Grand potential of free fermions on the diamond lattice with second neighbours at T = 1/2

The infinite diamond lattice with second neighbours has sites A and B in each cell (r₁,r₂,r₃). With a bare letter meaning cell 0, the bonds of type 1 are the translates of A–B, A–B(−1,0,0), A–B(0,−1,0) and A–B(0,0,−1); those of type 2 are the translates of A–A(1,0,0), A–A(0,1,0), A–A(0,0,1), A–A(1,−1,0), A–A(1,0,−1), A–A(0,1,−1), B–B(1,0,0), B–B(0,1,0), B–B(0,0,1), B–B(1,−1,0), B–B(1,0,−1) and B–B(0,1,−1). Spinless fermions hop with the one-particle matrix h, whose elements are −1 on type 1 and −2 on type 2, with site energies 1 on A and −1 on B measured from the chemical potential. With Boltzmann's constant 1, bound W = −T ln 2 − Ω, where Ω is the grand potential per site.

Bounds are rounded outwards (lower ones down, upper ones up), and the gaps between them come from the printed numbers.

Over h's eigenvalues ε, Ω = ⟨ε⟩/2 − T⟨ln 2cosh(ε/2T)⟩. So W is the mean of g(x) = (1/2) ln cosh(√x) over the spectrum of x = h². As a sum of T ln(1 + x/ν²) over Matsubara frequencies ν, g has derivatives of alternating sign. The largest absolute row sum of h is 29, so x ≤ 841.

Summing the squares in a row of hᵏ gives the diagonal of h²ᵏ.
At A, h²: 12×2² + 5×1² = 53; h⁴: 53² + 6×16² + 12×13² + 4×12² + 36×8² + 24×4² = 9637; h⁶: 12×365² + 307² + 4×296² + 12×170² + 6×168² + 24×132² + 12×109² + 12×90² + 40×72² + 8×48² + 24×36² + 60×24² + 12×12² + 12×8² = 3511457.
At B, h²: 12×2² + 5×1² = 53; h⁴: 53² + 12×21² + 6×16² + 4×12² + 36×8² + 24×4² = 12901; h⁶: 605² + 12×463² + 4×296² + 6×264² + 24×180² + 12×170² + 12×114² + 12×109² + 40×72² + 8×48² + 24×36² + 60×24² + 12×12² + 12×8² = 5423969.

For k = 0, 1, …, the moments mₖ = ⟨xᵏ⟩ begin 1, 53, 11269, 4467713, 2247588565, 1265662585433. The means of (841 − x)xᵏ begin 788, 33304, 5009516, 1509758068, 624559397732.

A Gauss, Radau or Lobatto rule replaces the spectrum by a few weighted nodes with the same moments up to order K, fixing none, one or both ends of x's range as nodes. The others are the roots of a polynomial that is orthogonal under the weight which vanishes at those ends. The rule integrates a Hermite interpolant of g, whose remainder has one sign, so rules with a node at 0 give lower bounds and the others upper bounds.
K = 1: Lobatto gives (788/841) g(0) + (53/841) g(841), so W ≥ 0.891.
   Gauss gives g(53), so W ≤ 3.294.
K = 2: Radau gives 0.75073 g(0) + 0.24927 g(11269/53), so W ≥ 1.730.
   Radau gives 0.98656 g(8326/197) + 0.01344 g(841) ≈ 2.8649 + 0.1902, so W ≤ 3.056.
K = 3: Lobatto gives 0.6737 g(0) + 0.3206 g(150.4) + 0.005677 g(841) ≈ 0 + 1.855 + 0.080, so W ≥ 1.935.
   Gauss, from the roots of 705x² − 322538x + 9149869, gives 0.94300 g(30.387) + 0.05700 g(427.1) ≈ 2.2723 + 0.5692, so W ≤ 2.842.
K = 4: Radau, from the roots of x² − 626.38x + 48886, gives 0.5514 g(0) + 0.42150 g(91.375) + 0.02708 g(535.0) ≈ 0 + 1.868 + 0.304, so W ≥ 2.172.
   Radau, from the roots of x² − 360.4x + 8873, gives 0.9182 g(26.58) + 0.07930 g(333.8) + 0.002524 g(841) ≈ 2.049 + 0.697 + 0.036, so W ≤ 2.782.

Gaps are relative to the last row's midpoint, W ≈ 2.53, and some odd K are skipped.
K | W ≥ | W ≤ | gap/W
5 | 2.256 | 2.715 | 18%
6 | 2.348 | 2.687 | 13%
7 | 2.382 | 2.650 | 11%
8 | 2.419 | 2.632 | 8.4%
10 | 2.456 | 2.597 | 5.6%
12 | 2.481 | 2.578 | 3.8%
14 | 2.498 | 2.565 | 2.6%
These rules and 14 exact moments took 0.6 s. The high-temperature series begins with about 13.25 − 469.5 + 49641 − 7.581×10⁶ ≈ −7.532×10⁶, with growing terms. Over a range of T, K = 8 gives:
T | W ≥ | W ≤
2 | 1.787 | 1.805
1 | 2.196 | 2.302
1/2 | 2.419 | 2.632
1/4 | 2.530 | 2.805
1/8 | 2.586 | 2.891

Now reverse the hopping's sign on the A–B(0,−1,0) and B–B(1,0,0) bonds.
At A, h²: 12×2² + 5×1² = 53; h⁴: 53² + 6×16² + 6×13² + 12² + 6×11² + 28×8² + 27×4² = 8453.
At B, h²: 12×2² + 5×1² = 53; h⁴: 53² + 2×19² + 2×16² + 2×13² + 12² + 28×8² + 4×5² + 27×4² + 4×3² = 6885.
The moments become 1, 53, 7669, 1805585, 566397653, 209893747033, …, first differing at m₂. With the same K for both models, it takes K = 11 to prove that this lowers Ω, by W ≥ 2.593 against the old bound, W ≤ 2.584.